Solvable potentials from below for a well with exponential walls

(a) A particle on the line has H = −d²/dx² + V with V = 4e^(−2x) + e^x + 2e^(2x) (ħ²/2m = 1). E₀ < E₁ < … are its levels. Bound the first levels from below, each by its own solvable potential, and enclose the spacing E₁ − E₀.
(b) As in (a), with V = 4e^(−2x) + e^x + 9e^(2x).

Bounds are rounded outwards (lower ones down, upper ones up). Percentages and bounds on E₁ − E₀ come from the rounded numbers as printed.

(a) Put y = e^(−x) > 0, so that y′ = −y and V = 4y² + 1/y + 2/y².

By the min–max principle, V ≥ V₀ + C everywhere puts each level at least C above the matching level of V₀. The best V₀ can differ for each n.

Level n = 0. The Morse potential V₀ = 4y² − 10y has levels eₙ = −(2 − n)² for n < 2, and a continuum from 0. Since
  y²(V − V₀ − 37/3) = 10y³ − 37y²/3 + y + 2 = (y − 4/5)²(10y + 13/8) + (49/24)(y − 24/35)² ≥ 0
min–max gives E₀ ≥ −4 + 37/3 = 25/3.

Level n = 1. The Morse potential V₀ = 4y² − 10y has levels eₙ = −(2 − n)² for n < 2, and a continuum from 0. Since
  y²(V − V₀ − 49/4) = 10y³ − 49y²/4 + y + 2 = (y − 3/4)²(10y + 7/4) + (y − 1)² + 1/64 ≥ 0
min–max gives E₁ ≥ −1 + 49/4 = 45/4.

Level n = 2. The Morse potential V₀ = 4y² − 14y has levels eₙ = −(3 − n)² for n < 3, and a continuum from 0. Since
  y²(V − V₀ − 61/4) = 14y³ − 61y²/4 + y + 2 = (y − 2/3)²(14y + 5/12) + 3(y − 7/9)² ≥ 0
min–max gives E₂ ≥ −1 + 61/4 = 57/4.

Upper bounds. The eigenvalues of H on any two-dimensional subspace, its Ritz values, lie above E₀ and E₁ in turn. Take φ = y⁴ e^(−9y/2) and the orthogonal χ = (y − 8/9)φ. Matrix elements are taken as (g, Hh) = ∫(g′h′ + Vgh). Averaging over the normalized φ², ⟨yⁿ⁺¹⟩/⟨yⁿ⟩ = (n + 8)/9, so ⟨1/y²⟩ = 27/14, ⟨1/y⟩ = 9/7, ⟨y⟩ = 8/9, ⟨y²⟩ = 8/9, ⟨y³⟩ = 80/81 and ⟨y⁴⟩ = 880/729. Then
  (φ, Hφ) = ⟨97y²/4 − 36y + 16 + 1/y + 2/y²⟩ = 194/9 − 32 + 16 + 9/7 + 27/7 = 674/63
  (φ, Hχ) = ⟨97y³/4 − 1117y²/18 + 52y − 119/9 + 10/(9y) − 16/(9y²)⟩ = 1940/81 − 4468/81 + 416/9 − 119/9 + 10/7 − 24/7 = −17/81
  (χ, Hχ) = ⟨97y⁴/4 − 793y³/9 + 9409y²/81 − 63y + 1042/81 − 224/(81y) + 128/(81y²)⟩ = 21340/729 − 63440/729 + 75272/729 − 56 + 1042/81 − 32/9 + 64/21 = 9490/5103
  ‖χ‖² = ⟨y² − 16y/9 + 64/81⟩ = 8/9 − 128/81 + 64/81 = 8/81
The Ritz values solve (E − 674/63)(E − 4745/252) = 289/648, so E₀ ≤ 1063/72 − √((683/168)² + 289/648) < 10.7 and E₁ ≤ 1063/72 + √((683/168)² + 289/648) < 18.9.

So 8.3 ≤ E₀ ≤ 10.7 and 11.2 ≤ E₁ ≤ 18.9, which gives 0.5 ≤ E₁ − E₀ ≤ 10.6. Numerically (not certified) the levels are 10.50, 18.27 and 26.81, so the lower bounds 8.3, 11.2 and 14.2 miss by 28%, 91% and 162% of the first spacing.

(b) Put y = e^(−x) > 0, so that y′ = −y and V = 4y² + 1/y + 9/y².

Level n = 0. The Morse potential V₀ = 4y² − 10y has levels eₙ = −(2 − n)² for n < 2, and a continuum from 0. Since
  y²(V − V₀ − 19) = 10y³ − 19y² + y + 9 = 10y(y − 5/4)² + 6(y − 39/32)² + 45/512 ≥ 0
min–max gives E₀ ≥ −4 + 19 = 15.

Level n = 1. The Morse potential V₀ = 4y² − 14y has levels eₙ = −(3 − n)² for n < 3, and a continuum from 0. Since
  y²(V − V₀ − 189/8) = 14y³ − 189y²/8 + y + 9 = (y − 9/8)²(14y + 47/8) + 2(y − 7/8)² + 17/512 ≥ 0
min–max gives E₁ ≥ −4 + 189/8 = 157/8.

Level n = 2. The Morse potential V₀ = 4y² − 18y has levels eₙ = −(4 − n)² for n < 4, and a continuum from 0. Since
  y²(V − V₀ − 55/2) = 18y³ − 55y²/2 + y + 9 = (y − 1)²(18y + 17/2) + 1/2 ≥ 0
min–max gives E₂ ≥ −4 + 55/2 = 47/2.

Upper bounds. Take φ = y⁶ e^(−5y) and the orthogonal χ = (y − 6/5)φ. Averaging over the normalized φ², ⟨yⁿ⁺¹⟩/⟨yⁿ⟩ = (n + 12)/10, so ⟨1/y²⟩ = 10/11, ⟨1/y⟩ = 10/11, ⟨y⟩ = 6/5, ⟨y²⟩ = 39/25, ⟨y³⟩ = 273/125 and ⟨y⁴⟩ = 819/250. Then
  (φ, Hφ) = ⟨29y² − 60y + 36 + 1/y + 9/y²⟩ = 1131/25 − 72 + 36 + 10/11 + 90/11 = 5041/275
  (φ, Hχ) = ⟨29y³ − 499y²/5 + 114y − 211/5 + 39/(5y) − 54/(5y²)⟩ = 7917/125 − 19461/125 + 684/5 − 211/5 + 78/11 − 108/11 = −659/1375
  (χ, Hχ) = ⟨29y⁴ − 698y³/5 + 6169y²/25 − 931y/5 + 1461/25 − 504/(25y) + 324/(25y²)⟩ = 23751/250 − 190554/625 + 240591/625 − 5586/25 + 1461/25 − 1008/55 + 648/55 = 48369/13750
  ‖χ‖² = ⟨y² − 12y/5 + 36/25⟩ = 39/25 − 72/25 + 36/25 = 3/25
The Ritz values solve (E − 5041/275)(E − 16123/550) = 434281/226875, so E₀ ≤ 5241/220 − √((6041/1100)² + 434281/226875) < 18.2 and E₁ ≤ 5241/220 + √((6041/1100)² + 434281/226875) < 29.5.

So 15.0 ≤ E₀ ≤ 18.2 and 19.6 ≤ E₁ ≤ 29.5, which gives 1.4 ≤ E₁ − E₀ ≤ 14.5. Numerically (not certified) the levels are 17.99, 28.78 and 40.40, so the lower bounds 15.0, 19.6 and 23.5 miss by 28%, 85% and 157% of the first spacing.